Local energies for atoms coupled to cavities on the complete bipartite graph of 3 + 4 sites

The bonds ⟨ij⟩ are 1–4, 1–5, 1–6, 1–7, 2–4, 2–5, 2–6, 2–7, 3–4, 3–5, 3–6, 3–7. N bosonic excitations hop by −Σ t(bᵢ†bⱼ + bⱼ†bᵢ). On sites 4, 5, 6 and 7 a two-level atom holds at most one, at energy δ, and elsewhere a cavity holds any number, at energy 0. Enclose the lowest eigenvalue E₀ for
  (a) N = 3; t = 3; δ = 2
  (b) N = 3; t = 3; δ = −1

Bounds are rounded outwards (lower ones down, upper ones up). Percentages come from the rounded numbers as printed.

(a) Use the symmetric wavefunction ψ of the N positions, labelled by the sites' occupations. A hop from a site with n bosons then carries a factor n. No off-diagonal element is positive, so by Perron–Frobenius some ground state is nonnegative and has every symmetry. Up to the site permutations (4 5 6 7), (1 2), (1 3) and (4 5), the amplitudes (with their weights) are ψ₁ on 3000000 (3), ψ₂ on 2100000 (18), ψ₃ on 2001000 (36), ψ₄ on 1110000 (6), ψ₅ on 1101000 (72), ψ₆ on 1001100 (108), ψ₇ on 0001110 (24). The weight w counts the configurations that share an amplitude, times N!/Π nᵢ!. H is symmetric for the squared norm Σ wψ², and ⟨H⟩ = Σ wψ(Hψ)/Σ wψ². On the amplitudes, H acts as
  (Hψ)₁ = −36ψ₃
  (Hψ)₂ = −12ψ₃ − 24ψ₅
  (Hψ)₃ = −3ψ₁ − 6ψ₂ + 2ψ₃ − 18ψ₆
  (Hψ)₄ = −36ψ₅
  (Hψ)₅ = −6ψ₂ − 3ψ₄ + 2ψ₅ − 18ψ₆
  (Hψ)₆ = −6ψ₃ − 12ψ₅ + 4ψ₆ − 6ψ₇
  (Hψ)₇ = −27ψ₆ + 6ψ₇
The row sums are −36, −36, −25, −36, −25, −20, −21, so E₀ ≥ −36 (Gershgorin).

For any positive ψ, the lowest level is a weighted average of the entry-by-entry ratios Hψ/ψ, as the overlap of ψ with that nonnegative ground state shows. So the least ratio is a lower bound (Barta), while ⟨H⟩ is an upper bound. ψ = (6, 6, 4, 6, 4, 3, 3) gives Hψ = (−144, −144, −100, −144, −100, −78, −63), with ratios −24, −24, −25, −24, −25, −26, −21. The least gives E₀ ≥ −26, and ⟨H⟩ = (−2592 − 15552 − 14400 − 5184 − 28800 − 25272 − 4536)/(108 + 648 + 576 + 216 + 1152 + 972 + 216) = −223/9 ≤ −24.7777.

ψ = (19, 19, 13, 19, 13, 10, 9) gives Hψ = (−468, −468, −325, −468, −325, −248, −216), with ratios of about −24.63, −24.63, −25, −24.63, −25, −24.8, −24. The least gives E₀ ≥ −25, and ⟨H⟩ = (−26676 − 160056 − 152100 − 53352 − 304200 − 267840 − 46656)/(1083 + 6498 + 6084 + 2166 + 12168 + 10800 + 1944) ≤ −24.8111.

ψ = (87, 87, 60, 87, 60, 46, 41) gives Hψ = (−2160, −2160, −1491, −2160, −1491, −1142, −996), with ratios of about −24.83, −24.83, −24.85, −24.83, −24.85, −24.83, −24.29. The least gives E₀ ≥ −24.85, and ⟨H⟩ = (−563760 − 3382560 − 3220560 − 1127520 − 6441120 − 5673456 − 980064)/(22707 + 136242 + 129600 + 45414 + 259200 + 228528 + 40344) ≤ −24.8122.

Hence −24.85 ≤ E₀ ≤ −24.8122, a gap of 0.15% of the trial energy's depth below the best unsymmetrized configuration (at 0). Numerically (uncertified) E₀ ≈ −24.8127, so the lower bound has 99% of the slack.

(b) Now
  (Hψ)₁ = −36ψ₃
  (Hψ)₂ = −12ψ₃ − 24ψ₅
  (Hψ)₃ = −3ψ₁ − 6ψ₂ − ψ₃ − 18ψ₆
  (Hψ)₄ = −36ψ₅
  (Hψ)₅ = −6ψ₂ − 3ψ₄ − ψ₅ − 18ψ₆
  (Hψ)₆ = −6ψ₃ − 12ψ₅ − 2ψ₆ − 6ψ₇
  (Hψ)₇ = −27ψ₆ − 3ψ₇
The row sums are −36, −36, −28, −36, −28, −26, −30, so E₀ ≥ −36.

ψ = (6, 6, 5, 6, 5, 5, 5) gives Hψ = (−180, −180, −149, −180, −149, −130, −150), with ratios −30, −30, −29.8, −30, −29.8, −26, −30. The least gives E₀ ≥ −30, and ⟨H⟩ = (−3240 − 19440 − 26820 − 6480 − 53640 − 70200 − 18000)/(108 + 648 + 900 + 216 + 1800 + 2700 + 600) = −2355/83 ≤ −28.3734.

ψ = (15, 15, 12, 15, 12, 11, 12) gives Hψ = (−432, −432, −345, −432, −345, −310, −333), with ratios of about −28.8, −28.8, −28.75, −28.8, −28.75, −28.18, −27.75. The least gives E₀ ≥ −144/5 = −28.8, and ⟨H⟩ = (−19440 − 116640 − 149040 − 38880 − 298080 − 368280 − 95904)/(675 + 4050 + 5184 + 1350 + 10368 + 13068 + 3456) ≤ −28.4727.

ψ = (24, 24, 19, 24, 19, 17, 18) gives Hψ = (−684, −684, −541, −684, −541, −484, −513), with ratios of about −28.5, −28.5, −28.47, −28.5, −28.47, −28.47, −28.5. The least gives E₀ ≥ −57/2 = −28.5, and ⟨H⟩ = (−49248 − 295488 − 370044 − 98496 − 740088 − 888624 − 221616)/(1728 + 10368 + 12996 + 3456 + 25992 + 31212 + 7776) ≤ −28.4792.

Hence −28.5 ≤ E₀ ≤ −28.4792, a gap of 0.082% of the trial energy's depth below the best unsymmetrized configuration (at −3). Numerically E₀ ≈ −28.47922, so the lower bound has over 99% of the slack.